The Neumann gap of a polyomino of 19 squares

· · · · · · · A ·
· B C D E · · F ·
· G H I J K L M N
O P Q · R · · · ·
· · S · · · · · ·

With ∂ψ/∂n = 0 on the boundary of these 19 unit squares, the continuum −∇² has λ₁ = 0. Bound λ₂. Does the Payne–Weinberger bound for convex regions survive?

Bounds are rounded outwards (lower ones down, upper ones up). Widths and ratios come from the printed bounds.

Let m be the mean of ψ on a square. Over adjacent pairs, Σ(m − m′)² ≤ ∫|∇ψ|², and the variance within the squares is at most ∫|∇ψ|²/π². Adding the variances between and within them gives 1/λ₂ ≤ 1/a + 1/π², where a is the gap of the squares' graph Laplacian.

Dropping BG, CH, DI and PQ leaves a tree. Join every pair of squares by its path. By Cauchy–Schwarz, 19/a is at most the largest total length of the paths through one link.

link | smaller side | sizes | each side's summed distances to it | total length
IJ | GHIOPQS | 7, 12 | 15, 30 | 7×12 + 12×15 + 7×30 = 474
HI | GHOPQS | 6, 13 | 9, 42 | 6×13 + 13×9 + 6×42 = 447
JK | AFKLMN | 6, 13 | 13, 33 | 6×13 + 13×13 + 6×33 = 445
KL | AFLMN | 5, 14 | 8, 46 | 5×14 + 14×8 + 5×46 = 412
LM | AFMN | 4, 15 | 4, 60 | 4×15 + 15×4 + 4×60 = 360
EJ | BCDE | 4, 15 | 6, 42 | 4×15 + 15×6 + 4×42 = 318
GH | GOP | 3, 16 | 3, 58 | 3×16 + 16×3 + 3×58 = 270
DE | BCD | 3, 16 | 3, 57 | 3×16 + 16×3 + 3×57 = 267
FM | AF | 2, 17 | 1, 76 | 2×17 + 17×1 + 2×76 = 203
GP | OP | 2, 17 | 1, 74 | 2×17 + 17×1 + 2×74 = 199
CD | BC | 2, 17 | 1, 73 | 2×17 + 17×1 + 2×73 = 197
HQ | QS | 2, 17 | 1, 61 | 2×17 + 17×1 + 2×61 = 173
AF | A | 1, 18 | 0, 93 | 18 + 93 = 111
OP | O | 1, 18 | 0, 91 | 18 + 91 = 109
BC | B | 1, 18 | 0, 90 | 18 + 90 = 108
MN | N | 1, 18 | 0, 78 | 18 + 78 = 96
QS | S | 1, 18 | 0, 78 | 18 + 78 = 96
JR | R | 1, 18 | 0, 51 | 18 + 51 = 69

So a ≥ 19/474 and λ₂ ≥ 0.0399. The full Laplacian has the diagonal (1, 2, 3, 3, 2, 2, 3, 4, 3, 4, 2, 2, 3, 1, 1, 3, 3, 1, 1). With 0.0698 taken off it, the pivots are 0.930, 1.93, 2.41, 2.52, 1.53, 0.855, 2.28, 2.73, 1.84, 2.31, 1.50, 1.26, 0.969, −0.102, 0.930, 1.24, 1.09, 0.791, 0.00066. Only N's is negative, so a > 0.0698 and λ₂ ≥ 0.0693. From above, try a bilinear ψ with these corner values:

  ·   ·   ·   ·   ·   ·   ·  24  24   ·
  · −11 −10  −8  −4  −3   ·  23  23   ·
  · −11 −10  −8  −4   0  10  19  21  22
−13 −12 −11  −9  −3   1  10  17  21  22
−13 −13 −12 −12   0  −1   ·   ·   ·   ·
  ·   · −13 −13   ·   ·   ·   ·   ·   ·

Summed from A to S, ∫|∇ψ|² = (6 + 6 + 24 + 96 + 60 + 64 + 12 + 30 + 154 + 102 + 544 + 394 + 64 + 6 + 4 + 12 + 34 + 40 + 6)/6 = 829/3, ∫ψ² = (19884 + 3972 + 2928 + 1344 + 300 + 16672 + 4362 + 3264 + 1372 + 132 + 1264 + 7252 + 13720 + 16644 + 5854 + 5190 + 4372 + 34 + 5628)/36 = 28547/9 and ∫ψ = 0. Without its mean, ψ gives λ₂ ≤ 0.0872. On triangles of diameter h, Crouzeix–Raviart elements with Liu's correction, and conforming linear ones, give these lower and upper bounds:

h | edges | lower | upper | width/upper | time
1 | 130 | 0.0732 | 0.0872 | 16% | 9 ms
1/2 | 488 | 0.0771 | 0.0827 | 6.8% | 10 ms
1/4 | 1888 | 0.0787 | 0.0810 | 2.8% | 30 ms
1/8 | 7424 | 0.07939 | 0.08028 | 1.1% | 0.2 s (also bounding λ₃ to λ₆)

The farthest corners are 9 apart across and 2 in height. For a convex region, Payne and Weinberger would give λ₂ ≥ π²/85 = 0.116. Here that is false: it is 1.44 times the upper bound 0.08028, and the bilinear trial state already refutes it.